An infinite octahedral (1T) layer of MgI₂, with a cell of 8 bohr and model ions

The sheet has two axes of 8 bohr at 120°, and each cell holds Mg at (0, 0, 0) and I at ±(1/3, 2/3, 3), given as two fractions of those axes and a height z in bohr. The atoms are clamped model ions, with Z = 2, r_c = 1.3 for Mg, and Z = 7, r_c = 1 for I. They repel as point charges, and attract an electron by −Z[erf(2r/r_c + 2) + erf(2r/r_c − 2)]/2r. Electrons, N = 16 per cell, move in all of three-dimensional space with kinetic energy p²/2 and repulsion 1/r (atomic units). Bound the ground-state energy per cell, e, in the limit of large periodic supercells. Then do the same for a second geometry (sheet of corner-sharing squares), with N = 16. That sheet has two perpendicular axes of 10.3 bohr, and each cell holds Mg at (0, 0, 0) and I at (1/2, 0, 0), (0, 1/2, 0), given as two fractions of those axes and a height z in bohr.

Bounds are rounded outwards (lower ones down, upper ones up). Gaps, percentages and bounds on energy differences come from the printed numbers.

From below. Replace the repulsion by erf(r/s)/r with s = 1.7, which is smaller and has a positive Fourier transform. Its energy then lies above its tangent at any reference charge (Onsager). Neutralize each ion by Gaussian clouds ∝ exp(−r²/w²), with the charges Mg 2 (w = 3.1); I 7 (w = 1.9). The electrons become independent, and a cloud of charge q adds q erf(r/√(w² + s²))/r to its ion's potential, which makes it short-ranged:

r | 0.5 | 1 | 2 | 3 | 5
Mg | 0.47 | 0.11 | −0.36 | −0.15 | −0.018
I | 2.0 | −0.55 | −0.93 | −0.22 | −0.0078

The constants per cell are −N/(s√π) = −5.310 for the electrons' self-energy, −17.869 for the clouds', and 0.856 from the leftover repulsions Σqq′ erfc(d/√(w² + w′² + s²))/d between sites at distance d. They come from these pairs, at unrounded d:

pair | d | number per cell | energy
Mg–I | 5.508 | 6 | 0.798
I–I | 7.572 | 3 | 0.015
Mg–Mg | 8.000 | 3 | 0.024
I–I | 8.000 | 6 | 0.014
Mg–I | 9.713 | 6 | 0.005
others | – | – | 0.0002

Neumann walls can only lower the levels, so cut space at a centred slab of thickness 17. Outside it the potential exceeds −0.0031, so nothing there lies below the Fermi level, −0.214. Each screened ion's potential is negative from the walls on, so adding its mirror images lowers the potential inside and makes it periodic. Those bands are certified with 1790 cosine and plane waves, where a Schur complement for the others costs 0.016, and on 81 k-points, where concavity in k costs 0.027. With both allowances they sum to at least −5.347, and the occupied ones, with all but the farthest waves' part of that complement, are:

band | near k = 0 | sampled range | electrons | energy
1 | −0.602 | −0.602 to −0.577 | 2 | −1.176
2 | −0.581 | −0.581 to −0.575 | 2 | −1.153
3 | −0.284 | −0.304 to −0.281 | 2 | −0.585
4 | −0.224 | −0.285 to −0.224 | 2 | −0.543
5 | −0.224 | −0.277 to −0.224 | 2 | −0.503
6 | −0.220 | −0.256 to −0.220 | 2 | −0.476
7 | −0.214 | −0.232 to −0.214 | 2 | −0.447
8 | −0.214 | −0.224 to −0.214 | 2 | −0.436
The energies total −5.319. Concavity, the farthest waves and rounding take off another 0.028.

From above. Take Bloch orbitals that vanish on the walls (1681 waves, periodic parts frozen around each of 25 k-points). Confining the electric field to the slab can only raise its energy (Thomson), which bounds the electrostatics by an Ewald sum over mirror images, whose cores only repel. The freezing damps exchange at separation r by no more than a factor 1 − (r/19)², and what lies beyond is negative and dropped.

trial state | kinetic | ions and Hartree ≤ | exchange ≤ | e ≤ | time
unpolarized | 6.842 | −25.822 | −4.477 | −23.45 | 44 s

The lower bound depends on the clouds as follows, each with its own s. The sums list the three constants in the order above, and gaps are relative to the trial state's exchange energy.

clouds | s | constants + bands | e ≥ | gap to −23.45, over 4.477 | time
points (w = 0) | 2.6 | −3.472 − 22.134 + 0.043 − 5.124 | −30.69 | 162% | 16 s
Mg 2 (w = 3.1); I 7 (w = 1.9) | 1.7 | −5.310 − 17.869 + 0.856 − 5.347 | −27.67 | 94% | 18 s

At fixed clouds, s trades two losses, measured here in the best trial state: the dropped repulsion erfc(r/s)/r, mirror images included, and the energy of the density's fluctuations about its mean.

s | dropped repulsion | fluctuations | constants + bands | e ≥
0.77 | 0.416 | 7.61 | −11.723 − 20.288 + 0.574 − 1.054 | −32.50
1.2 | 1.01 | 3.79 | −7.523 − 19.285 + 0.671 − 2.341 | −28.48
1.7 | 1.99 | 2.03 | −5.310 − 17.869 + 0.856 − 5.347 | −27.67
2.1 | 2.96 | 1.35 | −4.299 − 16.677 + 1.076 − 8.254 | −28.16
2.5 | 4.05 | 0.945 | −3.611 − 15.512 + 1.381 − 11.363 | −29.11

The walls can also be moved in. The spreads are the electrons' uncertified rms z.

slab | potential outside ≥ | e ≥ (Neumann) | spread | e ≤ (Dirichlet) | spread
13 | −0.11 | −27.80 | 3.23 | −23.30 | 3.10
15 | −0.021 | −27.69 | 3.17 | −23.43 | 3.16
17 | −0.0031 | −27.67 | 3.15 | −23.45 | 3.18

So −27.67 ≤ e ≤ −23.45, a gap of 0.264 per electron. Per cell it is 94% of the trial exchange energy and 18% of the upper bound's size. Narrowing the slab to 13 costs 0.13 below and 0.15 above. At s = 1.7 the two losses make up 47.2% and 48.1% of the gap, and the band sum's allowances 1.0%, which leaves 3.7% for the rest.

The second sheet. With s = 1.7 and the clouds Mg 2 (w = 3.3); I 7 (w = 1.9), the pair terms include 0.878 from 4 Mg–I at 5.150, 0.032 from 4 I–I at 7.283 and 0.003 from 2 Mg–Mg at 10.30. In a slab of 11, the floor outside is −0.019 and the bands fill to −0.185:

band | parity | near k = 0 | sampled range | electrons | energy
1 | even in z | −0.601 | −0.601 to −0.587 | 2 | −1.186
2 | even in z | −0.573 | −0.587 to −0.573 | 2 | −1.163
3 | even in z | −0.307 | −0.351 to −0.307 | 2 | −0.646
4 | even in z | −0.302 | −0.302 to −0.264 | 2 | −0.563
5 | even in z | −0.216 | −0.258 to −0.216 | 2 | −0.483
6 | odd in z | −0.245 | −0.245 to −0.228 | 2 | −0.472
7 | odd in z | −0.215 | −0.229 to −0.215 | 2 | −0.447
8 | even in z | −0.210 | −0.223 to −0.185 | 2 | −0.415
The energies total −5.375. Concavity, the farthest waves and rounding take off another 0.032.

trial state | kinetic | ions and Hartree ≤ | exchange ≤ | e ≤ | time
unpolarized | 6.898 | −25.823 | −4.507 | −23.43 | 15 s

clouds | s | constants + bands | e ≥ | gap to −23.43, over 4.507 | time
points (w = 0) | 2.6 | −3.472 − 22.134 + 0.057 − 5.140 | −30.69 | 161% | 4 s
Mg 2 (w = 3.3); I 7 (w = 1.9) | 1.7 | −5.310 − 17.843 + 0.914 − 5.407 | −27.65 | 94% | 4 s

s | dropped repulsion | fluctuations | constants + bands | e ≥
0.77 | 0.419 | 7.58 | −11.723 − 20.258 + 0.670 − 1.197 | −32.51
1.2 | 1.01 | 3.77 | −7.523 − 19.257 + 0.756 − 2.447 | −28.48
1.7 | 1.99 | 2.01 | −5.310 − 17.843 + 0.914 − 5.407 | −27.65
2.1 | 2.95 | 1.33 | −4.299 − 16.654 + 1.095 − 8.282 | −28.14
2.5 | 4.01 | 0.927 | −3.611 − 15.491 + 1.339 − 11.326 | −29.09

slab | potential outside ≥ | e ≥ (Neumann) | spread | e ≤ (Dirichlet) | spread
7 | −0.32 | −28.48 | some at the floor | −23.02 | 1.26
9 | −0.078 | −27.69 | 1.40 | −23.36 | 1.38
11 | −0.019 | −27.65 | 1.38 | −23.43 | 1.43

So −27.65 ≤ e ≤ −23.43, a gap of 0.264 per electron. Per formula unit, the second energy minus the first lies between −4.20 and 4.24, though the upper bounds alone differ by 0.02.